Weighted Anderson clusters for a spin-(1, ½, ½, ½) Heisenberg strip with four sites, one square and two pentagons per cell

Each cell n ∈ ℤ has spins aₙ, bₙ, cₙ and dₙ of lengths 1, ½, ½ and ½ (ħ = 1), and

H = Σₙ [aₙ·cₙ + aₙ·dₙ + aₙ·aₙ₊₁ + bₙ·aₙ₊₁ + cₙ·bₙ₊₁ + dₙ·bₙ₊₁].

Bound the ground-state energy per cell, e, by sharing each coupling among its copies in a finite cluster, equally and then optimally.

Gaps come from the printed, rounded bounds.

If the translates of K add up to H, then e is at least K's lowest level. All bounds are verified and rounded outwards. On the consecutive sites c₁, d₁, a₂, b₂, c₂, d₂, a₃, b₃ (written c₁…b₃), equal shares give

K = a₂·c₂ + a₂·d₂ + a₂·a₃ + b₂·a₃ + (1/2) (c₁·b₂ + c₂·b₃ + d₁·b₂ + d₂·b₃).

The lowest sectors of K begin at −4.336 for total spin 0 (19 multiplets), −4.4704 for 1 (43), −3.945 for 2 (40) and −2.479 for 3 (22). So e ≥ −4.471.

The lowest multiplet has ⟨c₁·b₂⟩ = −0.26 and ⟨c₂·b₃⟩ = −0.46; ⟨d₁·b₂⟩ = −0.26 and ⟨d₂·b₃⟩ = −0.46. To first order, moving part of a positive coupling to a copy with a higher mean raises the level. Optimizing and rounding gives

K = a₂·c₂ + a₂·d₂ + a₂·a₃ + b₂·a₃ + 0.9 c₁·b₂ + 0.1 c₂·b₃ + 0.9 d₁·b₂ + 0.1 d₂·b₃.

The lowest sectors of K begin at −4.016 for total spin 0, −4.3984 for 1, −4.298 for 2 and −2.597 for 3. So e ≥ −4.399.

Matrix-product states of bond dimension χ give e ≤ −2.861 (χ = 2), −3.132 (χ = 4), −3.298 (χ = 8), −3.358 (χ = 16), −3.382 (χ = 32) and −3.385 (χ = 48). For 10 of the 20 clusters tried, picked by their results, the table has the lower bound with equal shares, that level's total spin, and the bound with optimized shares. A gap is the distance to −3.385 as a fraction of |e| ≈ 3.385.

cluster | spins | states | equal shares | total spin | gap | optimized | gap | time
a₁…b₂ | 6 | 144 | −4.812 | 0 | 42% | −4.812 | 42% | 0.02 s
c₁…a₃ | 7 | 288 | −4.410 | 3/2 | 30% | −4.410 | 30% | 0.01 s
b₁…a₃ | 8 | 576 | −4.334 | 2 | 28% | −4.329 | 28% | 0.04 s
b₁…b₃ | 9 | 1152 | −4.280 | 3/2 | 26% | −4.276 | 26% | 0.06 s
c₁…c₃ | 9 | 1152 | −4.438 | ½ | 31% | −4.370 | 29% | 0.08 s
d₁…d₃ | 9 | 1152 | −4.422 | ½ | 31% | −4.397 | 30% | 0.09 s
a₁…a₃ | 9 | 1728 | −3.814 | 2 | 13% | −3.699 | 9.3% | 0.1 s
a₁…b₃ | 10 | 3456 | −3.843 | ½ | 14% | −3.694 | 9.1% | 0.3 s
a₁…c₃ | 11 | 6912 | −3.864 | 1 | 14% | −3.694 | 9.1% | 0.8 s
c₁…b₄ | 12 | 13824 | −3.938 | ½ | 16% | −3.694 | 9.1% | 2 s

So −3.694 ≤ e ≤ −3.385. The lower bound comes from the row a₁…b₃, by a separate certificate that is not printed. On a₁…a₃ optimizing gains 0.115. With the rest kept equal, reweighting aₙ·cₙ alone recovers under 0.1% of the unrounded gain; aₙ·dₙ alone, under 0.1%; aₙ·aₙ₊₁ alone, 4%; bₙ·aₙ₊₁ alone, 87% (separate gains need not add up).

On a₁…b₃, the rounded shares below, listed from left to right, prove e ≥ −3.695. This cluster's −3.694 in the table above uses the shares before rounding. At the optimum, some state of the lowest level gives all copies of a term one mean. The means are uncertified.

term | copies' means at equal shares | new shares | common mean at the optimum | trial state
aₙ·cₙ | −0.92, −0.63 | 0.6, 0.4 | −0.632 | −0.678
aₙ·dₙ | −0.92, −0.63 | 0.6, 0.4 | −0.632 | −0.678
aₙ·aₙ₊₁ | −0.81, −1.09 | 0.52, 0.48 | −1.162 | −0.866
bₙ·aₙ₊₁ | −0.72, −0.96 | 0.19, 0.81 | −0.453 | −0.353
cₙ·bₙ₊₁ | −0.03, −0.47 | 0.92, 0.08 | −0.407 | −0.405
dₙ·bₙ₊₁ | −0.03, −0.47 | 0.92, 0.08 | −0.407 | −0.406

With coupling J on dₙ·bₙ₊₁, the cluster c₁…b₃ has these rounded best shares. The upper bounds use χ ≤ 16.

J | equal-share bound | shares of cₙ·bₙ₊₁ | dₙ·bₙ₊₁ | e ≥ | e ≤
0.25 | −4.247 | 0.75, 0.25 | 0.5, −0.25 | −4.169 | −3.149
0.5 | −4.311 | 0.75, 0.25 | 0.5, 0 | −4.236 | −3.198
1.5 | −4.669 | 1, 0 | 1.25, 0.25 | −4.609 | −3.604
2 | −4.901 | 1, 0 | 1.5, 0.5 | −4.849 | −3.895